Sharing out the kinetic energy in LiH₄⁶⁺ as a piece of the face-centred cubic lattice

Nuclei 1–5, of charges 1, 1, 3, 1, 1, are fixed at (0,0,0), (1,0,1), (2,0,0), (2,1,1) and (3,2,1), in units of 0.5/√2. An electron in ℝ³, at distances r₁, …, r₅ from them, has H = −½Δ − 1/r₁ − 1/r₂ − 3/r₃ − 1/r₄ − 1/r₅ in atomic units. How well do fragments of fewer than 5 nuclei bound its ground energy E from below?

Bounds are rounded outwards (lower ones down, upper ones up). Gaps, and the percentages of them closed, come from the printed bounds.

The point group is C₁, and no two sites are equivalent. The distances are
site | to 1 | to 2 | to 3 | to 4 | to 5
1 | 0 | 0.5 | 0.707 | 0.866 | 1.32
2 | 0.5 | 0 | 0.5 | 0.5 | 1
3 | 0.707 | 0.5 | 0 | 0.5 | 0.866
4 | 0.866 | 0.5 | 0.5 | 0 | 0.5
5 | 1.32 | 1 | 0.866 | 0.5 | 0

If H is an average of Hamiltonians with charges on fewer sites, E is at least the average of their ground energies, since H's ground state is a trial state for each of these fragments. Single atoms do best with charge 7 each and the weights 1/7, 1/7, 3/7, 1/7 and 1/7, which gives E ≥ −24.5. For more sites, a search with linear programs picks weights, and charges in steps of 0.5. Beyond pairs it skips some sets of sites, favouring the most spread out. Pairs are certified in spheroidal coordinates, larger fragments by Birman–Schwinger.

With nearest-neighbour pairs:
−½Δ − 5/r₁ − 2/r₂ (sites 0.5 apart) ≥ −16.62, weight 1/5
−½Δ − 2/r₂ − 5/r₃ (sites 0.5 apart) ≥ −16.62, weight 3/10
−½Δ − 5/r₃ − 2/r₄ (sites 0.5 apart) ≥ −16.62, weight 3/10
−½Δ − 2/r₄ − 5/r₅ (sites 0.5 apart) ≥ −16.62, weight 1/5
The charges add up: (1/5)(5) = 1 on {1}; (1/5)(2) + (3/10)(2) = 1 on {2}; (3/10)(5) + (3/10)(5) = 3 on {3}; (3/10)(2) + (1/5)(2) = 1 on {4}; (1/5)(5) = 1 on {5}. So E ≥ −(1/5)(16.62) − (3/10)(16.62) − (3/10)(16.62) − (1/5)(16.62) ≥ −16.62.

With all pairs:
−½Δ − 3.5/r₁ − 4/r₃ (sites 0.707 apart) ≥ −13.73, weight 22/217
−½Δ − 4/r₁ − 4/r₄ (sites 0.866 apart) ≥ −13.62, weight 5/31
−½Δ − 3/r₂ − 3/r₃ (sites 0.5 apart) ≥ −11.25, weight 13/93
−½Δ − 3/r₂ − 3.5/r₃ ≥ −12.83, weight 6/31
−½Δ − 3/r₃ − 3/r₄ (sites 0.5 apart) ≥ −11.25, weight 11/93
−½Δ − 4/r₃ − 3.5/r₅ (sites 0.866 apart) ≥ −12.54, weight 2/7
The charges add up: (22/217)(3.5) + (5/31)(4) = 1 on {1}; (13/93)(3) + (6/31)(3) = 1 on {2}; (22/217)(4) + (13/93)(3) + (6/31)(3.5) + (11/93)(3) + (2/7)(4) = 3 on {3}; (5/31)(4) + (11/93)(3) = 1 on {4}; (2/7)(3.5) = 1 on {5}. So E ≥ −(22/217)(13.73) − (5/31)(13.62) − (13/93)(11.25) − (6/31)(12.83) − (11/93)(11.25) − (2/7)(12.54) ≥ −12.56.

With triples:
−½Δ − 2/r₁ − 3/r₃ − 2/r₄ (sites 0.707, 0.866, 0.5 apart) ≥ −11.46, weight 1/2
−½Δ − 2/r₂ − 3/r₃ − 2/r₅ (sites 0.5, 1, 0.866 apart) ≥ −10.93, weight 1/2
The charges add up: (1/2)(2) = 1 on {1}; (1/2)(2) = 1 on {2}; (1/2)(3) + (1/2)(3) = 3 on {3}; (1/2)(2) = 1 on {4}; (1/2)(2) = 1 on {5}. So E ≥ −(1/2)(11.46) − (1/2)(10.93) ≥ −11.20.

With quadruples:
−½Δ − 1.5/r₁ − 1.5/r₂ − 3/r₃ − 2.5/r₅ (sites 0.5, 0.707, 1.32, 0.5, 1, 0.866 apart) ≥ −12.74, weight 2/9
−½Δ − 2/r₁ − 3/r₃ − 2/r₄ (sites 0.707, 0.866, 0.5 apart) ≥ −11.46, weight 1/9
−½Δ − 2/r₁ − 3/r₃ − 1.5/r₄ − 1/r₅ (sites 0.707, 0.866, 1.32, 0.5, 0.866, 0.5 apart) ≥ −11.61, weight 2/9
−½Δ − 1.5/r₂ − 3/r₃ − 1/r₄ − 0.5/r₅ (sites 0.5, 0.5, 1, 0.5, 0.866, 0.5 apart) ≥ −10.07, weight 4/9
The charges add up: (2/9)(1.5) + (1/9)(2) + (2/9)(2) = 1 on {1}; (2/9)(1.5) + (4/9)(1.5) = 1 on {2}; (2/9)(3) + (1/9)(3) + (2/9)(3) + (4/9)(3) = 3 on {3}; (1/9)(2) + (2/9)(1.5) + (4/9)(1) = 1 on {4}; (2/9)(2.5) + (2/9)(1) + (4/9)(0.5) = 1 on {5}. So E ≥ −(2/9)(12.74) − (1/9)(11.46) − (2/9)(11.61) − (4/9)(10.07) ≥ −11.16.

All 5 nuclei together, with 8 Sturmian shells each, give −11.082 ≤ E ≤ −11.042 in 1.8 s. Gaps are measured from −11.042.
fragments | site sets tried | lower | gap/(−E) | previous gap closed | added time
atoms | 5 | −24.5 | 122% | – | –
nearest-neighbour pairs | 5 | −16.62 | 51% | 59% | 0.3 s
all pairs | 10 | −12.56 | 14% | 73% | 0.2 s
triples | 6 | −11.20 | 1.4% | 90% | 7.3 s
quadruples | 4 | −11.16 | 1.1% | 25% | 29 s
About 11% of the last gap is slack in the fragments' own floors, judging by uncertified energies.

By weight, the chosen pairs are 0.685 apart, against 0.726 over all 10 pairs. Searching again without one pair takes −12.56 to −12.87 for {3,5}, −12.84 for {2,3}, −12.78 for {1,3}, −12.74 for {3,4} and −12.64 for {1,4}. The pair bound lets each fragment choose its own state, with these uncertified moments:
state | ⟨−½Δ⟩ | ⟨1/r⟩ at 1 | ⟨1/r⟩ at 2 | ⟨1/r⟩ at 3 | ⟨1/r⟩ at 4 | ⟨1/r⟩ at 5
{1,3}, charges 3.5, 4 | 7.48 | 2.26 | – | 3.32 | – | –
{1,4}, charges 4, 4 | 7.21 | 2.60 | – | – | 2.60 | –
{2,3}, charges 3, 3 | 6.63 | – | 2.98 | 2.98 | – | –
{2,3}, charges 3, 3.5 | 7.50 | – | 2.85 | 3.36 | – | –
{3,4}, charges 3, 3 | 6.63 | – | – | 2.98 | 2.98 | –
{3,5}, charges 4, 3.5 | 7.10 | – | – | 3.34 | – | 1.80
all 5 | 5.6 | 1.52 | 2.17 | 3.17 | 2.17 | 1.25
On average they pay 7.11 of kinetic energy for 19.7 of attraction, where the real state pays 5.6 for 16.6.